Consistent marginals for the spin-1 XXZ bond-alternating chain with single-ion anisotropy and a staggered field along x

Each cell n ∈ ℤ has spins aₙ and bₙ of length 1 (ħ = 1), and

H = Σₙ [aˣₙbˣₙ + aʸₙbʸₙ + 2 (aᶻₙbᶻₙ + bˣₙaˣₙ₊₁ + bʸₙaʸₙ₊₁) + 4 bᶻₙaᶻₙ₊₁ + 0.5 [(aᶻₙ)² + (bᶻₙ)²] + 0.25 aˣₙ − 0.25 bˣₙ].

Bound the ground-state energy per cell, e, by requiring a cluster's density matrix to look translation invariant.

Gaps and percentages come from the printed, rounded numbers, unless stated otherwise.

On the consecutive sites a₁, b₁, a₂, b₂ (written a₁…b₂), sharing each term equally among its copies gives

K = (1/2) (aˣ₁bˣ₁ + aʸ₁bʸ₁ + aˣ₂bˣ₂ + aʸ₂bʸ₂) + aᶻ₁bᶻ₁ + aᶻ₂bᶻ₂ + 2 (bˣ₁aˣ₂ + bʸ₁aʸ₂) + 4 bᶻ₁aᶻ₂ + (1/4) [(aᶻ₁)² + (aᶻ₂)² + (bᶻ₁)² + (bᶻ₂)²] + (1/8) (aˣ₁ + aˣ₂) − (1/8) (bˣ₁ + bˣ₂),

whose translates add up to H. The lowest of the 81 levels of K is −5.9877. So e ≥ −5.9877 (bounds are verified and rounded outwards). Averaged over translations, the true state has the same reduced density matrix (marginal) on a₁b₁ and a₂b₂, and minimizing ⟨K⟩ under that condition raises the bound to −5.9139. To see what matters, each row below requires one more operator to have the same mean on all its copies in the cluster. Each was picked for its gain and simplicity, from up to 13 tried at that step.

operator | copies' means in the previous optimal density matrix | e ≥ | part of the full gain so far | lost if only this row is dropped (from unrounded values)
aˣₙ | −0.52, −0.21 | −5.9500 | 51% | 44%
(aᶻₙ)² | 0.93, 0.84 | −5.9281 | 81% | 23%
bˣₙ | 0.17, 0.37 | −5.91521 | 98% | 17%

The multipliers of these conditions add terms that cancel between translates. Rounded, they give the certificate

K′ = 0.5 (aˣ₁bˣ₁ + aʸ₁bʸ₁) + 0.5 (aˣ₂bˣ₂ + aʸ₂bʸ₂) + aᶻ₁bᶻ₁ + aᶻ₂bᶻ₂ + 2 (bˣ₁aˣ₂ + bʸ₁aʸ₂) + 4 bᶻ₁aᶻ₂ + 0.6 (aᶻ₁)² − 0.1 (aᶻ₂)² + 0.25 (bᶻ₁)² + 0.25 (bᶻ₂)² − 0.1 aˣ₁ + 0.35 aˣ₂ − 0.3 bˣ₁ + 0.05 bˣ₂.

The lowest of the 81 levels of K′ is −5.9155. So e ≥ −5.9155. The last row's −5.91521 uses the multipliers before rounding, and the full −5.9139 uses all the conditions, in separate certificates.

On a₁…a₃, equal shares give −5.918, and equal marginals on a₁b₁a₂ and a₂b₂a₃ give −5.789.

operator | copies' means in the previous optimal density matrix | e ≥ | part of the full gain so far | lost if only this row is dropped (from unrounded values)
aˣₙbˣₙ | −0.30, −0.17 | −5.897 | 16% | 0.3%
aᶻₙbᶻₙ | −0.83, −0.68 | −5.855 | 49% | 39%
aˣₙ | −0.58, −0.18, −0.22 | −5.831 | 67% | 29%
aˣₙbˣₙ + aʸₙbʸₙ | −0.43, −0.35 | −5.819 | 77% | 3%
(aᶻₙ)²bˣₙ | 0.159, 0.108 | −5.817 | 78% | under 0.1%
bˣₙaˣₙ₊₁ + bʸₙaʸₙ₊₁ | −0.682, −0.733 | −5.815 | 80% | 14%
bᶻₙaᶻₙ₊₁ | −0.822, −0.849 | −5.798 | 93% | 14%

Rounded, the multipliers of these conditions give

K″ = 0.34 (aˣ₁bˣ₁ + aʸ₁bʸ₁) + 0.66 (aˣ₂bˣ₂ + aʸ₂bʸ₂) + 0.3 aᶻ₁bᶻ₁ + 1.7 aᶻ₂bᶻ₂ + 1.42 (bˣ₁aˣ₂ + bʸ₁aʸ₂) + 0.58 (bˣ₂aˣ₃ + bʸ₂aʸ₃) + 3.2 bᶻ₁aᶻ₂ + 0.8 bᶻ₂aᶻ₃ + 0.16 (aᶻ₁)² + 0.18 (aᶻ₂)² + 0.16 (aᶻ₃)² + 0.25 (bᶻ₁)² + 0.25 (bᶻ₂)² − 0.08 aˣ₁ + 0.37 aˣ₂ − 0.04 aˣ₃ − 0.125 bˣ₁ − 0.125 bˣ₂ + 0.04 aˣ₁bˣ₁ − 0.04 aˣ₂bˣ₂ + 0.02 (aᶻ₁)²bˣ₁ − 0.02 (aᶻ₂)²bˣ₂.

The lowest of the 243 levels of K″ is −5.7998. So e ≥ −5.800. The last row's −5.798 uses the multipliers before rounding, and the full −5.789 uses all the conditions, in separate certificates.

Matrix-product states of bond dimension χ give e ≤ −5.697 (χ = 2), −5.741 (χ = 4) and −5.743 (χ = 8 to 32). The best product state found has −5.025, so the correlation energy is about 0.718. The table's three lower bounds impose no condition, equal means for the terms of H, and equal marginals. The gap from the third to −5.743 is given relative to the correlation energy.

best cluster tried of each length | states | no condition | terms of H | marginals | gap | time
a₁b₁a₂ | 27 | −6.062 | −5.992 | −5.992 | 35% | 0.03 s
a₁…b₂ | 81 | −5.9877 | −5.9139 | −5.9139 | 24% | 0.1 s
a₁…a₃ | 243 | −5.918 | −5.793 | −5.789 | 6.4% | 2 s

Hence −5.789 ≤ e ≤ −5.743. The lower bound comes from the marginals on a₁…a₃, by a separate certificate that is not printed. On a₁…a₃, operators outside H close 8% of the gap left at −5.793.

uncertified mean | optimum on 4 spins | on 5 | trial state
aˣₙbˣₙ + aʸₙbʸₙ | −0.437 | −0.335 | −0.274
aᶻₙbᶻₙ | −0.702 | −0.741 | −0.781
bˣₙaˣₙ₊₁ + bʸₙaʸₙ₊₁ | −0.803 | −0.700 | −0.629
bᶻₙaᶻₙ₊₁ | −0.805 | −0.839 | −0.867
(aᶻₙ)² | 0.840 | 0.869 | 0.890
(bᶻₙ)² | 0.840 | 0.868 | 0.890
aˣₙ | −0.171 | −0.176 | −0.139
bˣₙ | 0.171 | 0.170 | 0.139

The optimum has entropy under 0.01 bits on a₁…b₂ but 2.05 on a₁b₁, a drop that no translation-invariant state can have. On a₁…a₃ the drop is 0.35 bits.

With coefficient g on O = −aˣₙ + bˣₙ, equal marginals within a₁…a₃ and freshly optimized trial states with χ ≤ 16 give:

g | e ≥ | e ≤ | product state | gap | ⟨O⟩ at the optimum | in the trial state
−0.125 | −5.756 | −5.717 | −5.006 | 5.5% | 0.175 | 0.139
−0.25 | −5.789 | −5.743 | −5.025 | 6.4% | 0.346 | 0.278
−0.375 | −5.842 | −5.786 | −5.056 | 7.7% | 0.512 | 0.421
−0.5 | −5.916 | −5.848 | −5.100 | 9.1% | 0.671 | 0.569
−0.75 | −6.121 | −6.031 | −5.225 | 11% | 0.957 | 0.908